15 strictly correlated electrons in a three-dimensional harmonic dot

In continuous three-dimensional space, 15 electrons have the angle-averaged density ρ of oscillator orbitals of unit length, with four internal states. By radial nodes and angular momentum, the occupations are 4 in (0, 0) and 11 in (0, 1). Pairs at distance d repel with w = 1/d. V is the least mean repulsion of any plan, a joint distribution of the 15 positions with density ρ.

Bounds on V are rounded outwards (lower ones down, upper ones up), and percentages come from the printed numbers unless stated otherwise. Each ⟨1/r⟩_k is rounded up.

A simple plan puts electron k in the k-th concentric shell of unit charge, in a random direction. By Newton's theorem it sees the inner ones as central charges, so V ≤ Σ(k − 1)⟨1/r⟩_k ≤ 1·1.33 + 2·1.12 + 3·0.988 + 4·0.900 + 5·0.832 + 6·0.775 + 7·0.726 + 8·0.683 + 9·0.642 + 10·0.604 + 11·0.566 + 12·0.526 + 13·0.481 + 14·0.410 ≤ 65.9.

Upper bounds. The mean number N(r) within r is 1, 2, … at r = 0.665, 0.835, 0.960, 1.06, 1.16, 1.25, 1.34, 1.42, 1.51, 1.61, 1.71, 1.83, 1.98, 2.21. Cut ρ into 1500 thin shells of equal weight, deal them into 100 equally likely configurations, optimize each one's angles and rotate it at random. Placing electrons at N(r) = t, 1 + t, 2 + t, … for 0 < t < 1 gives V ≤ 56.731, the zigzag t, 2 − t, 2 + t, 4 − t, 4 + t, … gives 56.676, and annealing the deal gives 56.660 (7 s).

Lower bounds. Suppose w ≥ g = u(r) + u(r′) + Σ_{l≤L} K_l(r, r′) P_l(cos θ) at all radii and mutual angles θ, where each kernel K_l is positive semidefinite. Summed over all pairs and self-pairs, its term is a sum of squared multipole moments, which average at least those of ρ (zero for l > 0). So V ≥ 14∫ρu + ½∬ρρK₀ − ½Σ∫ρK_l(r, r). A semidefinite program finds g in 20 radial splines, and interval arithmetic checks it everywhere, lowering it slightly where needed. Gaps to the best plan are relative to its repulsion:
L | unknowns | V ≥ | gap | time | g at r = r′ = 1.4
0 | 210 | 40.012 | 29% | 6 s | 0.357
1 | 420 | 52.678 | 7.0% | 9 s | 0.504 + 0.221 cos θ
2 | 630 | 55.338 | 2.3% | 10 s | 0.551 + 0.295 cos θ + 0.102 P₂
3 | 840 | 56.438 | 0.39% | 12 s | 0.582 + 0.354 cos θ + 0.171 P₂ + 0.063 P₃
4 | 1050 | 56.610 | 0.088% | 14 s | 0.596 + 0.379 cos θ + 0.206 P₂ + 0.089 P₃ + 0.024 P₄
6 | 1470 | 56.612 | 0.085% | 17 s | 0.596 + 0.381 cos θ + 0.209 P₂ + 0.092 P₃ + 0.026 P₄ + 0.001 P₅
Terms of g under 0.0005 in size are left out.

So 56.612 ≤ V ≤ 56.660. What follows is uncertified. In the best plan, multipole fluctuations account for 2% of the unrounded gap (l = 0), 6% (l = 2), 7% (l = 3) and 6% (l = 4). The rest is any other l, w − g on the plan's pairs, and discretization.

The bound's derivative approximates the Kantorovich potential v = δV/δρ; a trap −v would balance the repulsion. The last three columns are averages over the best plan, for an electron at r and for the count within r:
r | N(r) | ρ | v − v(2.6) | r² × outward force | distance to nearest neighbour | count's variance
0.4 | 0.21 | 0.79 | 5.49 | 0.23 | 1.1 | 0.2
0.56 | 0.59 | 0.83 | 5.23 | 0.59 | 1.2 | 0.2
0.85 | 2.11 | 0.81 | 4.57 | 1.92 | 1.2 | 0.7
1 | 3.37 | 0.75 | 4.15 | 2.92 | 1.2 | 1.7
1.2 | 5.45 | 0.62 | 3.54 | 4.51 | 1.2 | 0.7
1.3 | 6.60 | 0.54 | 3.23 | 5.28 | 1.1 | 1.1
1.4 | 7.75 | 0.46 | 2.92 | 6.05 | 1.2 | 2.0
1.6 | 9.93 | 0.32 | 2.31 | 7.47 | 1.3 | 1.2
1.7 | 10.90 | 0.25 | 2.03 | 8.10 | 1.4 | 0.8
2 | 13.10 | 0.11 | 1.24 | 9.70 | 1.5 | 0.3
2.4 | 14.50 | 0.026 | 0.367 | 11.20 | 1.7 | 0.2
2.6 | 14.78 | 0.011 | 0 | 11.71 | 1.8 | 0.2

How closely the rounded series for g follow w at r = r′ = 1.4 (rounded and not yet lowered, they can slightly exceed it):
θ | w | L = 1 | L = 2 | L = 4 | L = 6
15° | 2.736 | 0.717 | 0.928 | 1.235 | 1.244
30° | 1.380 | 0.695 | 0.870 | 1.082 | 1.087
45° | 0.933 | 0.660 | 0.785 | 0.890 | 0.890
60° | 0.714 | 0.615 | 0.686 | 0.714 | 0.713
75° | 0.587 | 0.561 | 0.587 | 0.585 | 0.583
90° | 0.505 | 0.504 | 0.500 | 0.502 | 0.501
105° | 0.450 | 0.447 | 0.434 | 0.450 | 0.449
120° | 0.412 | 0.394 | 0.391 | 0.413 | 0.412
150° | 0.370 | 0.313 | 0.359 | 0.368 | 0.368
180° | 0.357 | 0.283 | 0.358 | 0.358 | 0.357

Each program's dual is a relaxed pair distribution. In any plan 15 + 2⟨Σ_{i<j} P_l(cos θ)⟩ is a mean square, but these distributions need to keep it nonnegative only for l ≤ L:
l | L = 1 | L = 2 | L = 4 | L = 6 | plan
1 | 0.3 | 0.02 | 0.03 | 0.03 | 0.04
2 | −86 | 1.4 | 0.6 | 0.6 | 1.1
3 | 36 | −79 | 2.9 | 3 | 2.8
4 | 85 | 92 | 1.7 | 1.3 | 1.1
5 | −10 | 5 | −6 | 0.8 | 2.1
6 | −37 | 61 | 70 | 68 | 58